A Delsarte–Yudin test of a cyclic code of length 14 and dimension 9 over GF(2) as a ground state of 1/r on S¹³

N = 512 classical particles lie on the unit sphere in ℝ¹⁴, and r is the chord between two. The energy E sums 1/r over all 130816 pairs, and E₀ is its minimum. The candidate is the sequences of length 14 over GF(2) that obey the linear recurrence with characteristic polynomial z⁹ + z⁸ + z⁶ + z⁵ + z⁴ + z³ + 1, with each symbol replaced by ±1 and the whole vector normalized.

Bounds are rounded outwards (lower ones down, upper ones up). Unlike other decimals, differences from a bound (also as percentages) use its printed value.

Words that differ in w places have the inner product 1 − (1/7)w. The code is linear, and listing it gives each word's partners as 77 at w = 4, 168 at w = 6, 203 at w = 8, 56 at w = 10, 7 at w = 12.

With t = x·y = 1 − r²/2, a pair has f(t) = 1/(2 − 2t)^(1/2). The zonal polynomials of S¹³ are P₁ = t, P₂ = (14t² − 1)/13, P₃ = (16t³ − 3t)/13, P₄ = (96t⁴ − 32t² + 1)/65, P₅ = (24t⁵ − 12t³ + t)/13, P₆ = (528t⁶ − 360t⁴ + 54t² − 1)/221, … Decimals are calculated from unrounded values, and then rounded.
t | partners n | f | P₂ | P₃ | P₄ | P₅
−5/7 | 7 | 0.5400617 | 43/91 | −1265/4459 | 23201/156065 | −13505/218491
−3/7 | 56 | 0.591608 | 11/91 | 9/4459 | −787/31213 | 2841/218491
−1/7 | 203 | 0.6614378 | −5/91 | 131/4459 | 929/156065 | −1837/218491
1/7 | 168 | 0.7637626 | −5/91 | −131/4459 | 929/156065 | 1837/218491
3/7 | 77 | 0.9354143 | 11/91 | −9/4459 | −787/31213 | −2841/218491
So E/N = ½ Σ n f = 185.7607. The candidate's structure factors S_k = 1 + Σ n P_k are S₁ = 0, S₂ = 0, S₃ = 0, S₄ = 1536/1715, S₅ = 0, S₆ = 1.0482, so it's a 3-design. Any configuration's S_k are sums of squares, and for h = Σ c_k P_k,
2E/N = 512c₀ − h(1) + Σ n (f − h) + Σ_(k≥1) c_k S_k.
A bound needs h ≤ f and c₁, c₂, … ≥ 0.

In an ideal 5-design, the 511 partners would have Σt = −1, Σt² = 249/7, Σt³ = −1, Σt⁴ = 41/7, Σt⁵ = −1. Gauss quadrature puts them at the roots of 6288t³ + 1456t² − 997t − 91, that is at −0.4934, −0.0846, 0.3465, with weights 60.71, 294.74, 155.55. Let h touch f nearby. The divided differences of f at −1/2, −1/2, 0, 0, 1/3, 1/3 are
order 0: 0.5773503, 0.5773503, 0.7071068, 0.7071068, 0.8660254, 0.8660254
order 1: 0.1924501, 0.259513, 0.3535534, 0.4767559, 0.6495191
order 2: 0.1341259, 0.1880807, 0.3696074, 0.5182896
order 3: 0.1079097, 0.217832, 0.4460464
order 4: 0.1319068, 0.2738572
order 5: 0.1703405
Newton's products expand as
t + 1/2 = 1/2 + P₁
(t + 1/2)² = 9/28 + P₁ + (13/14) P₂
(t + 1/2)²t = 1/14 + (7/16) P₁ + (13/14) P₂ + (13/16) P₃
(t + 1/2)²t² = 1/32 + (3/16) P₁ + (13/24) P₂ + (13/16) P₃ + (65/96) P₄
(t + 1/2)²t²(t − 1/3) = 1/336 + (7/192) P₁ + (65/504) P₂ + (65/192) P₃ + (65/144) P₄ + (13/24) P₅
So h = 0.7290241 + 0.4047293 P₁ + 0.3181654 P₂ + 0.2525183 P₃ + 0.1662017 P₄ + 0.09226778 P₅. The slack f − h = (t + 1/2)²t²(t − 1/3)² f⁽⁶⁾(ξ)/720 is nonnegative, like every derivative of f. Hence E₀/N ≥ (512c₀ − h(1))/2 ≈ (512 × 0.7290241 − 1.962907)/2, and
185.648 ≤ E₀/N ≤ 185.761.

These bounds differ by 0.113, which is 18% of the 0.635 saved over random positions. Of the slack, 7.6% comes from t = −5/7, 1.5% from t = −3/7, 7.4% from t = −1/7, 4.1% from t = 1/7, 12.9% from t = 3/7 and 66.5% from S₄.

Lower degrees give 180.4 (degree 1, contacts at −0.002), 183.2 (degree 2, contacts at −1, 0.068), 185.33 (degree 3, contacts at −0.277, 0.251) and 185.54 (degree 4, contacts at −1, −0.214, 0.292).